Ground state of 24 particles with the Coulomb repulsion 1/r on a cone

24 identical classical particles lie on the cone z = 0.5ρ, ρ ≤ 1 (ρ is the distance from the z axis). Each of the 276 pairs adds v = 1/r, with r the straight-line distance. Enclose the lowest energy E₀ over all configurations.

Bounds, including the cost of any other n, are rounded outwards (lower ones down, upper ones up). Gaps come from the printed bounds.

The tangent in r² at r = 1.44 gives v ≥ 1.0416 − 0.16745r² (rounded outwards). All points lie in a ball of squared radius 1, so Σ_pairs r² ≤ 576, and E₀ ≥ 191.0. A regular 24-gon at ρ = 1 has the distances 0.261, 0.518, 0.765, 1, 1.218, 1.414, 1.587, 1.732, 1.848, 1.932, 1.983, 2. Unrounded, they give v = 3.83, 1.93, 1.31, 1.00, 0.821, 0.707, 0.630, 0.577, 0.541, 0.518, 0.504, 0.500, so E₀ ≤ 302.9.

The best of 600 numerical descents (point group C1), with its particles grouped by place on the meridian, and with distances and energies from the unrounded positions:
particles | ρ | z | azimuths φ (°) | nearest r | Σv within
1 | 0 | 0 | – | 0.555 | 0
4 | 0.496 | 0.248 | 56 146 236 326 | 0.555 | 7.7167
19 | 1 | 0.5 | 0 19 38 57 76 95 113 132 152 171 189 208 227 246 265 284 303 322 341 | 0.33 | 176.3758
Pairs between rows add 7.2114 (1 with 2), 16.9941 (1 with 3), 77.4162 (2 with 3). The total, verified and rounded up, gives E₀ ≤ 285.715.

Let K(x, x′) = Σ_m K_m(s, s′) cos m(φ − φ′), s being the place on the meridian. If each K_m is a positive semidefinite form in a few functions of s, then Σ_ij K, with i = j included, is a sum of squares. Subtracting it and sharing the one-body terms among the pairs gives E₀ ≥ 276 min [v − 2K(x, x′) + W(x) + W(x′)] with W = −K(x, x)/23. With functions adapted to the trial configuration above, a semidefinite program picks K at sampled positions, and the minimum is then bounded rigorously on small cells that cover all positions. Its dual, the relaxed optimum, is a pair distribution that no configuration need have. The table gives its (uncertified) particle count and mean z in zones cut midway between the rows above. Gaps are relative to 24a|v′(a)| = 73.2, with a = 0.328 the median nearest distance.
functions for m = 0, 1, … | relaxed optimum | lower bound | gap | seconds
4 2 1 1 1 | 0.97 at ≈0, 0.27 at 0.2, 22.76 at 0.5 | 253.5 | 44% | 6.3
5 3 2 2 1 1 1 1 | 0.73 at ≈0, 2.53 at 0.22, 20.74 at 0.5 | 273.8 | 16% | 6.9
6 4 4 3 3 3 2 2 1 1 1 1 | 1 at ≈0, 3.52 at 0.24, 19.48 at 0.5 | 283.72 | 2.7% | 8.2
9 7 6 5 5 4 4 4 3 3 2 2 1 1 1 1 1 | 1 at ≈0, 4.14 at 0.25, 18.86 at 0.5 | 285.631 | 0.11% | 13
11 9 9 8 7 7 6 6 5 5 5 4 4 3 3 2 2 2 2 1 1 1 1 1 | 1 at ≈0, 4.16 at 0.25, 18.84 at 0.5 | 285.663 | 0.071% | 14

A harmonic costs nothing on a thin ring where its own sum vanishes. On the trial's largest row, the unrounded angles give Σ_ij cos m(φ − φ′) = 0, 0, 6×10⁻⁹, 0.02, 0, 0, 8×10⁻⁷, 9×10⁻⁵, 0, 0, 0.0004, 1×10⁻⁶, 0, 0 for m = 1 to 14. Most of the best kernel's gap of 0.052 is lost in passing from sampled positions to whole cells.

The number n of particles with z < 0.375 is 5 in the trial and 5.16 in the best kernel's relaxed optimum. Once n is fixed, pairs with two, one or no particles there can have separate minima. For n = 5 a new kernel gives 10 × 0.9397506 + 95 × 1.0452848 + 171 × 1.0349794 ≥ 285.681. One more kernel is made for n = 0 to 4 together and one for n = 6 to 24 together (63 s in all), and each n takes the best bound from any kernel, the earlier ones included:
n | E, at least
0 to 2 | 288.586
3 | 287.636
4 | 286.431
5 | 285.681
6 | 285.945
7 | 286.668
8 to 24 | 287.463
Every ground state thus has n = 5, and any other n costs at least 0.23 more. In all, 285.681 ≤ E₀ ≤ 285.715, a gap of 0.046% against the tangent's 129%.